Two strictly correlated electrons in a dot of 11 squares

In the continuous plane, the density ρ is constant on unit squares, listed with their lowest corners: A (0,0) 0.25, B (1,0) 0.15, C (2,0) 0.1, D (0,1) 0.25, E (1,1) 0.2, F (2,1) 0.1, G (3,1) 0.1, H (0,2) 0.3, J (1,2) 0.2, K (2,2) 0.15, L (1,3) 0.2. Pairs at distance d repel with w = 1/√(d² + 1). V is the least mean repulsion of any plan, a joint distribution of the 2 positions with density ρ.

Bounds on V are rounded outwards (lower ones down, upper ones up), and the constant κ is rounded up. Gaps come from the printed numbers.

With ∫rρ = (2.75, 3.55) and ∫r²ρ ≈ 13.73, the mean d² of a pair is at most about 2(13.73 − 20.17/2) = 7.29, which would need a fixed centre of mass. As w is falling and convex in d², V ≥ 0.347.

A plan on cell centres becomes a continuous one, with the same distances, when all particles slide together across their cells. This one gives V ≤ 0.398:
probability | cells | d² | repulsion, rounded
0.2 | AJ | 5 | 0.408
0.05 | AK | 8 | 0.333
0.15 | BH | 5 | 0.408
0.1 | CH | 8 | 0.333
0.05 | DF | 4 | 0.447
0.1 | DG | 9 | 0.316
0.1 | DK | 5 | 0.408
0.2 | EL | 4 | 0.447
0.05 | FH | 5 | 0.408

For a lower bound, take any plan and round each coordinate up or down at random, independently and without bias, to a mesh of spacing h. That adds a variance of h²/6 on average, so if w″ ≤ κ the repulsion rises by at most κh²/6 for each pair and axis, or κh²/3 in all. Here w″ peaks at d² = 1.5, and κ = 0.203 suffices. Whatever the plan, each cell's weight goes equally to its corners, giving node occupations m. So for any potential u on the nodes, the rounded plan costs at least the mesh bound, Σmu + min(repulsion − Σu), minimized over all their configurations. For h = 1, with an optimal u rounded:
y = 0, x = 0, 1, 2, 3: m = 0.0625, 0.1, 0.0625, 0.025; u = 0.107, 0.126, 0.107, 0.032
y = 1, x = 0, 1, 2, 3, 4: m = 0.125, 0.2125, 0.1375, 0.075, 0.025; u = 0.182, 0.257, 0.218, 0.107, 0
y = 2, x = 0, 1, 2, 3, 4: m = 0.1375, 0.2375, 0.1625, 0.0875, 0.025; u = 0.221, 0.331, 0.257, 0.126, 0.015
y = 3, x = 0, 1, 2, 3: m = 0.075, 0.175, 0.1375, 0.0375; u = 0.146, 0.221, 0.182, 0.107
y = 4, x = 1, 2: m = 0.05, 0.05; u = 0.09, 0.075
Rounded down, Σmu is 0.3912 and the minimum is −0.0308, with particles at (1, 1) and (1, 3).

Finer meshes, with upper bounds from sliding plans across cells of side h (the best of which stands for V in gap/V), give
h | nodes | mesh bound | κh²/3, rounded up | V ≥ | V ≤ | gap/V | time
1 | 20 | 0.360 | 0.068 | 0.292 | 0.398 | 28% | 0.02 s
1/2 | 61 | 0.3697 | 0.0170 | 0.3527 | 0.3811 | 7.6% | 0.02 s
1/3 | 124 | 0.3723 | 0.0076 | 0.3647 | 0.3770 | 3.3% | 0.05 s
1/4 | 209 | 0.3732 | 0.0043 | 0.3689 | 0.3758 | 1.8% | 0.08 s
1/6 | 445 | 0.3737 | 0.0019 | 0.3718 | 0.3751 | 0.88% | 0.3 s
1/8 | 769 | 0.37400 | 0.00106 | 0.37294 | 0.37467 | 0.46% | 0.9 s

Averages over the finest plan (uncertified):
one electron in | its partner's position | distance
A, around (0.5, 0.5) | (1.7, 2.6) | 2.4
B, around (1.5, 0.5) | (1.0, 2.9) | 2.5
C, around (2.5, 0.5) | (0.7, 2.3) | 2.6
D, around (0.5, 1.5) | (2.7, 2.3) | 2.5
E, around (1.5, 1.5) | (1.1, 2.6) | 2.3
F, around (2.5, 1.5) | (0.2, 2.1) | 2.4
G, around (3.5, 1.5) | (0.8, 1.9) | 2.8
H, around (0.5, 2.5) | (2.2, 0.9) | 2.4
J, around (1.5, 2.5) | (0.8, 0.3) | 2.5
K, around (2.5, 2.5) | (0.4, 1.3) | 2.5
L, around (1.5, 3.5) | (1.1, 1.1) | 2.5